The anatomy of a DQG certificate for nitrosoacetylene (HCCNO) with C2–N at 2.6 Å, (10e, 10o)

The model geometry is planar Cs, with these bond lengths in Å: C1–C2 1.22; C2–N 1.30; N–O 1.21; C1–H 1.05. Angles: C2–C1–H 180°, N–C2–C1 164°, O–N–C2 128°. Dihedral: O–N–C2–C1 180°. From there C2–N is set to 2.6 Å, the pieces moving rigidly. H is the Coulomb Hamiltonian of 10 electrons in the 10 natural orbitals of a ¹A′ CASSCF/cc-pVDZ solution, with 9 inner orbitals (9 a′) kept full. This finite model is defined by its integrals in double precision, and its lower bounds say nothing about the continuum.

Orbitals (Cs labels; main atomic weights):
1 (a′): σ(C1–C2); C2 2s 35%, C1 2p 31%, C1 2s 19%
2 (a′): in-plane π(C1–C2); C1 2p 50%, C2 2p 49%
3 (a″): π(C1–C2); C1 2p 50%, C2 2p 50%
4 (a″): π(N–O); O 2p 59%, N 2p 40%
5 (a′): σ(C2–N); N 2p 38%, C2 2p 32%
6 (a′): σ*(C2–N); N 2p 44%, C2 2p 25%, C2 2s 19%
7 (a″): π*(N–O); N 2p 59%, O 2p 40%
8 (a″): π*(C1–C2); C2 2p 50%, C1 2p 49%
9 (a′): in-plane π*(C1–C2); C2 2p 51%, C1 2p 49%
10 (a′): σ*(C1–C2); C1 2s 38%, C2 2p 25%, C2 2s 22%

The determinant Φ with occupations |2222200000⟩ lies at −205.2563 hartree. E is H's lowest singlet eigenvalue, in millihartree (mEh) from there, and −E will be called the correlation energy. Which spin and symmetry blocks of the D, Q and G conditions carry the lower bound, and which squares hold its slack?

Energy bounds are rounded outwards (lower ones down, upper ones up). The gaps and percentages that follow come from the printed numbers, except the channels' shares in Φ and Ψ, which are rounded to add up to 100%.

⟨H⟩ is linear in the one- and two-electron density matrices (the moments), so its minimum under conditions that every state obeys is a lower bound, here certified in interval arithmetic. The minimizing moments are called the optimum. With annihilators a, occupations n = a†a and their total N, ⟨B†B⟩ ≥ 0 for any linear combination B of monomials aa (D), a†a† (Q) or a†a (G). The moments are spin-invariant, and obey the sum rules ⟨X(N − 10)⟩ = ⟨XS_z⟩ = 0 for X = 1 or a†a. So the 10 electrons form 15 singlet and 30 triplet pairs, as do the 10 holes. The singlet operators are P(p,q) = (a_p↑a_q↓ + a_q↑a_p↓)/√2, P(p,p) = a_p↑a_p↓ and C(p,q) = (a†_p↑a_q↑ + a†_p↓a_q↓)/√2, and the triplets are represented by R(p,q) = a_p↑a_q↑ and M(p,q) = a†_p↑a_q↓. Each condition thus splits into a singlet and a triplet channel, which are matrices with a row for each operator.

Full CI (9,772 ¹A′ functions) gives a state Ψ with the leading weights |2222200000⟩ 0.630, |2222020000⟩ 0.219, |2220202000⟩ 0.039, |2220022000⟩ 0.013, |2112200110⟩ 0.013, |2022200020⟩ 0.012 and occupations 1.980, 1.922, 1.922, 1.880, 1.471, 0.532, 0.120, 0.078, 0.078, 0.017. Ψ proves E ≤ −294.7 and is numerically exact, so a lower bound's gap to that is its own slack. DQG gives E ≥ −325.8 in 2.1 s, a gap of 31.1 mEh, or 11% of the correlation energy.

The multipliers found write H − L = Σ w B†B, with L the bound and w ≥ 0 in mEh, up to the sum rules and the spin average. So in Φ the squares add up to −L = 325.8 mEh. These are the largest, with the leading terms of each normalized B (all such details are uncertified).
block | terms of B that annihilate Φ | its other terms | w | ⟨B†B⟩ in Φ | product
G singlet A′ | 0.63 C(1,10) − 0.41 C(2,9) − 0.41 C(3,8) + … | −0.18 C(9,2) − 0.18 C(8,3) − 0.14 C(6,5) + 0.11 C(4,4) + 0.09 C(10,1) + … | 1225 | 0.092 | 113
G singlet A′ | 0.47 C(7,7) − 0.31 C(5,6) − 0.30 C(10,10) + … | 0.44 C(4,4) − 0.32 C(1,1) + 0.19 C(5,5) − 0.17 C(6,5) − 0.16 C(2,2) + … | 1672 | 0.032 | 53.5
Q singlet A′ | 0.58 P†(5,6) + 0.55 P†(5,5) + 0.23 P†(3,3) + … | 0.38 P†(6,6) + 0.07 P†(8,8) + 0.07 P†(9,9) + … | 223 | 0.15 | 33.5
G triplet A′ | 0.95 M(4,7) + 0.17 M(7,7) + … | −0.24 M(7,4) + 0.04 M(6,5) + … | 467 | 0.058 | 27.1
That is 70% of the sum.

In Ψ they add up to the gap, and the bound would be exact if every B annihilated Ψ. These are the largest there.
block | terms of B that annihilate Φ | its other terms | w | ⟨B†B⟩ in Ψ | product
G singlet A′ | 0.63 C(1,10) − 0.41 C(2,9) − 0.41 C(3,8) + … | −0.18 C(9,2) − 0.18 C(8,3) − 0.14 C(6,5) + 0.11 C(4,4) + 0.09 C(10,1) + … | 1225 | 0.0021 | 2.57
D triplet A′ | 0.73 R(1,10) − 0.48 R(2,9) − 0.47 R(3,8) + … | none above 0.01 | 834 | 0.0025 | 2.09
G singlet A′ | 0.47 C(7,7) − 0.31 C(5,6) − 0.30 C(10,10) + … | 0.44 C(4,4) − 0.32 C(1,1) + 0.19 C(5,5) − 0.17 C(6,5) − 0.16 C(2,2) + … | 1672 | 0.00093 | 1.55
G singlet A″ | 0.65 C(1,3) − 0.49 C(8,10) − 0.32 C(6,8) + … | −0.07 C(6,3) − 0.04 C(8,5) + 0.02 C(8,1) − 0.01 C(10,3) + … | 430 | 0.0036 | 1.55
That is 25% of the sum.

Each channel's share of those two sums, over all its squares before rounding, and the bound without it:
channel | rows | in Φ | in Ψ | E ≥ without it | factor on the gap
D singlet | 55 | 5% | 10% | −338.1 | ×1.40
D triplet | 45 | < 1% | 11% | −329.8 | ×1.13
Q singlet | 55 | 16% | 12% | −343.2 | ×1.56
Q triplet | 45 | < 1% | 2% | −326.1 | ×1.01
G singlet | 100 | 63% | 48% | −2544 | ×72.3
G triplet | 100 | 16% | 17% | −340.2 | ×1.46

Without the G singlet, the optimum violates G, for example on orbitals 1 [σ(C1–C2)], 4 [π(N–O)] and 10 [σ*(C1–C2)]. Take B₁ = a†₁₀↑a₄↑ and B₂ = a†₁↑a₄↑.
rounded mean of | Ψ | optimum
B₁†B₁ = n₄↑(1−n₁₀↑) = n₄↑ − n₄↑n₁₀↑ | 0.932 | 0.201
B₂†B₂ = (1−n₁↑)n₄↑ = n₄↑ − n₁↑n₄↑ | 0.009 | −0.017
B₁†B₂ = −n₄↑a†₁↑a₁₀↑ | 0.000 | 0.162
The last column's −0.017 for B₂ is already impossible, and the cross term makes it worse. For B = B₁ − B₂, ⟨B†B⟩ = 0.201 − 0.017 − 2×0.162 = −0.140, against 0.941 in Ψ.

Without the Q singlet, the optimum violates Q, for example on orbitals 2 [in-plane π(C1–C2)] and 3 [π(C1–C2)]. Take B₁ = a†₃↑a†₃↓ and B₂ = a†₂↑a†₂↓.
rounded mean of | Ψ | optimum
B₁†B₁ = (1−n₃↑)(1−n₃↓) = 1 − n₃↑ − n₃↓ + n₃↑n₃↓ | 0.020 | −0.021
B₂†B₂ = (1−n₂↑)(1−n₂↓) = 1 − n₂↑ − n₂↓ + n₂↑n₂↓ | 0.020 | −0.021
B₁†B₂ = a₃↓a₃↑a†₂↑a†₂↓ = a†₂↑a†₂↓a₃↓a₃↑ | 0.004 | −0.065
The last column's −0.021 for B₁ is already impossible, and the cross term makes it worse. For B = B₁ + B₂, ⟨B†B⟩ = −0.021 − 0.021 − 2×0.065 = −0.172, against 0.048 in Ψ.

Without the G triplet, the optimum violates G, for example on orbitals 8 [π*(C1–C2)] and 9 [in-plane π*(C1–C2)]. Take B₁ = a†₈↑a₈↓ and B₂ = a†₉↑a₉↓.
rounded mean of | Ψ | optimum
B₁†B₁ = (1−n₈↑)n₈↓ = n₈↓ − n₈↑n₈↓ | 0.019 | −0.001
B₂†B₂ = (1−n₉↑)n₉↓ = n₉↓ − n₉↑n₉↓ | 0.019 | −0.001
B₁†B₂ = a†₈↓a₈↑a†₉↑a₉↓ = a†₈↓a†₉↑a₉↓a₈↑ | −0.006 | −0.008
The last column's −0.001 for B₁ is already impossible, and the cross term makes it worse. For B = B₁ + B₂, ⟨B†B⟩ = −0.001 − 0.001 − 2×0.008 = −0.018, against 0.026 in Ψ.

Without the D singlet, the optimum violates D, for example on orbitals 5 [σ(C2–N)], 6 [σ*(C2–N)], 7 [π*(N–O)] and 9 [in-plane π*(C1–C2)]. Take B₁ = a₆↓a₅↑, B₂ = a₇↓a₇↑ and B₃ = a₉↓a₉↑.
rounded mean of | Ψ | optimum
B₁†B₁ = n₅↑n₆↓ | 0.007 | 0.065
B₂†B₂ = n₇↑n₇↓ | 0.058 | 0.058
B₃†B₃ = n₉↑n₉↓ | 0.020 | 0.032
B₁†B₂ = a†₅↑a†₆↓a₇↓a₇↑ | 0.000 | 0.050
B₁†B₃ = a†₅↑a†₆↓a₉↓a₉↑ | 0.000 | −0.052
B₂†B₃ = a†₇↑a†₇↓a₉↓a₉↑ | 0.000 | 0.036
For B = B₁ − B₂ + B₃, the last column gives ⟨B†B⟩ = 0.065 + 0.058 + 0.032 − 2×0.050 − 2×0.052 − 2×0.036 = −0.121, against 0.085 in Ψ.

Without the D triplet, the optimum violates D, for example on orbitals 2 [in-plane π(C1–C2)] and 9 [in-plane π*(C1–C2)]. For B = a₉↑a₂↑, B†B = n₂↑n₉↑ has the mean 0.006 in Ψ, but −0.005 in that optimum.

Dropping a single symmetry block of G gives these lower bounds, and factors on the gap.
symmetry | rows | singlet | triplet
A′ | 52 | −2527 (×71.8) | −339.9 (×1.45)
A″ | 48 | −339.6 (×1.44) | −327.1 (×1.04)